Local energies of the spin-3/2 Ising–Heisenberg J₁–J₂ chain with single-ion anisotropy

Each site n ∈ ℤ has a spin Sₙ of length 3/2 (ħ = 1), and

H = Σₙ [Sₙ·Sₙ₊₁ + 2 SᶻₙSᶻₙ₊₂ − 0.5 (Sᶻₙ)²].

Bound the ground-state energy per site, e, by Barta's inequality with Jastrow functions.

Bounds are rounded outwards (lower ones down, upper ones and ⟨H⟩ up), but values after ≈ are rounded to the nearest. Gaps come from the printed bounds.

Turning S₁, S₃, … by π about z leaves no positive off-diagonal element. The ground state is then nonnegative, so for any ψ > 0, e is an average of the local energy Hψ/ψ per site over configurations, and at least its minimum. For spins of length s and z component m, put ψ = φ Π √binomial(2s, s + m). A step from m to m ± 1 then contributes s ∓ m in place of a square root. Single and double arrows are m = ±½ and ±3/2.

For φ = 1 the local energy is 5.625 on the repeated pattern ⇑, −1.375 on ↑, 1.125 on ⇑↑, −1.875 on ⇑↓, −6.375 on ⇑⇑⇓, −145/24 on ⇑↑⇓ and −7.875 on ⇑⇑⇓⇓, and a search of all patterns finds nothing lower than −7.875.

For φ = Πₙ u^((Sᶻₙ)²), lowering Sᶻₙ and raising Sᶻₙ₊₁ multiplies φ by u^(−2Sᶻₙ + 2Sᶻₙ₊₁ + 2) (with the values before the move).

pattern | local energy | at u = 3/2
⇑ | 5.625 | 5.6250
↑ | 0.625 − 2u² | −3.8750
⇑↑ | 1.125 | 1.1250
⇑↓ | 1.125 − 3u⁻² | −0.2083
↑↑↓ | −41/24 − (2/3)u² − (1/3)u⁴ | −4.8958
⇑⇑⇓⇓ | −5.625 − 2.25u⁻⁴ | −6.0694
↑↑↓↓ | −1.625 − u² − 0.25u⁴ | −5.1406

Each piece of the local energy depends on at most three consecutive spins, so a configuration is a path through overlapping words, and the lowest is a cycle. The table shows a few, including the lowest from a search of them all, the pattern ⇑⇑⇓⇓, so e ≥ −437/72 ≈ −6.0694.

For φ = Πₙ u^((Sᶻₙ)²) v^(2 SᶻₙSᶻₙ₊₁), lowering Sᶻₙ and raising Sᶻₙ₊₁ multiplies φ by u^(−2Sᶻₙ + 2Sᶻₙ₊₁ + 2) v^(−2Sᶻₙ₋₁ + 2Sᶻₙ − 2Sᶻₙ₊₁ + 2Sᶻₙ₊₂ − 2).

pattern | local energy | at u = 9/5, v = 6/5
⇑ | 5.625 | 5.6250
↑ | 0.625 − 2u²v⁻² | −3.8750
⇑↑ | 2.625 − 1.5v² | 0.4650
⇑↓ | 1.125 − 3u⁻²v⁶ | −1.6398
⇑⇑⇓⇓ | −5.625 − 2.25u⁻⁴v⁻² | −5.77384
⇑⇓↓↑ | −2.375 − 1.125u⁻⁴v² − 0.5v⁻⁶ − 0.75v² − 0.125u⁴v² | −5.6663
↑↑↓↓ | −0.625 − v⁻² − u²v⁻² − 0.25u⁴v⁻² | −5.3919

With words of four spins, the search finds no cycle below the pattern ⇑⇑⇓⇓, so e ≥ −5.7739.

For φ = Πₙ u^((Sᶻₙ)²) v^(2 SᶻₙSᶻₙ₊₁) w^(2 SᶻₙSᶻₙ₊₂) t^(2 SᶻₙSᶻₙ₊₃), lowering Sᶻₙ and raising Sᶻₙ₊₁ multiplies φ by u^(−2Sᶻₙ + 2Sᶻₙ₊₁ + 2) v^(−2Sᶻₙ₋₁ + 2Sᶻₙ − 2Sᶻₙ₊₁ + 2Sᶻₙ₊₂ − 2) w^(−2Sᶻₙ₋₂ + 2Sᶻₙ₋₁ − 2Sᶻₙ₊₂ + 2Sᶻₙ₊₃) t^(−2Sᶻₙ₋₃ + 2Sᶻₙ₋₂ − 2Sᶻₙ₊₃ + 2Sᶻₙ₊₄).

pattern | local energy | at u = 22/21, v = 5/7, w = 3/4, t = 19/21
⇑ | 5.625 | 5.6250
↑ | 0.625 − 2u²v⁻² | −3.6772
⇑↑ | 2.625 − 1.5v²w⁻⁴t⁴ | 1.0042
⇑↓ | 1.125 − 3u⁻²v⁶w⁻⁸t⁸ | −0.5033
↑↓ | 0.125 − 2v²w⁻⁴t⁴ − 0.5u⁴v⁻⁶w⁴t⁻⁴ | −4.1773
↑↑↓ | −0.375 − (4/3)w²t⁻⁴ − (2/3)u²v⁻² − (1/3)u⁴v⁻⁴w⁻²t⁴ | −4.7658
⇑⇑⇓⇓ | −5.625 − 2.25u⁻⁴v⁻²w¹² | −5.7410

With words of eight spins, the search finds no cycle below the pattern ⇑⇑⇓⇓, so e ≥ −5.7410.

A matrix-product state of bond dimension 16 gives e ≤ −5.7146. Each row below optimizes one factor for every product of z components of its type and of even degree. The factors printed above were simplified, so a row of the same type can do better. A gap is the distance to −5.7146 as a fraction of that bound's depth below the infinite-temperature energy of −0.625.

products | factors | e ≥ | gap | some lowest patterns | ⟨H⟩ in ψ | time
one site | 1 | −5.954 | 4.7% | ⇑⇑⇓⇓, ↑↑↓↓ | −2.034 | 0.01 s
pairs, distance ≤ 1 | 2 | −5.765 | 0.99% | ⇑⇑⇓⇓, ⇑⇓↓↑, ↑↑↓↓ | 3.879 | 0.01 s
pairs, distance ≤ 2 | 3 | −5.765 | 0.99% | ⇑⇑⇓⇓, ⇑⇓↓↑, ↑↑↓↓ | −4.244 | 0.03 s
pairs, distance ≤ 3 | 4 | −5.741 | 0.52% | ⇑⇑⇓⇓, ⇑⇑⇑↓↓↑⇓⇓⇓↑↑↓, ⇑⇑⇓↓↑⇑⇓⇓⇑↑↓⇓ | not computed | 0.5 s
degree ≤ 4, distance ≤ 2 | 12 | −5.7220 | 0.15% | ↑↓, ⇑⇑⇓⇓, ⇑↑↓⇓ | −4.928 | 0.5 s
degree ≤ 4, distance ≤ 3 | 23 | −5.7165 | 0.037% | ⇑⇓, ⇑⇑⇓⇓, ⇑⇑⇑⇓↑⇓ | not computed | 4 s

So local energies and that state give −5.7165 ≤ e ≤ −5.7146. The lower bound comes from the optimized factors of the row “degree ≤ 4, distance ≤ 3”, by a separate certificate that is not printed. For comparison, locally translation-invariant density matrices on four spins give e ≥ −5.7201 (0.2 s), a gap of 0.0055, which is 2.9 times wider than the 0.0019 of local energies.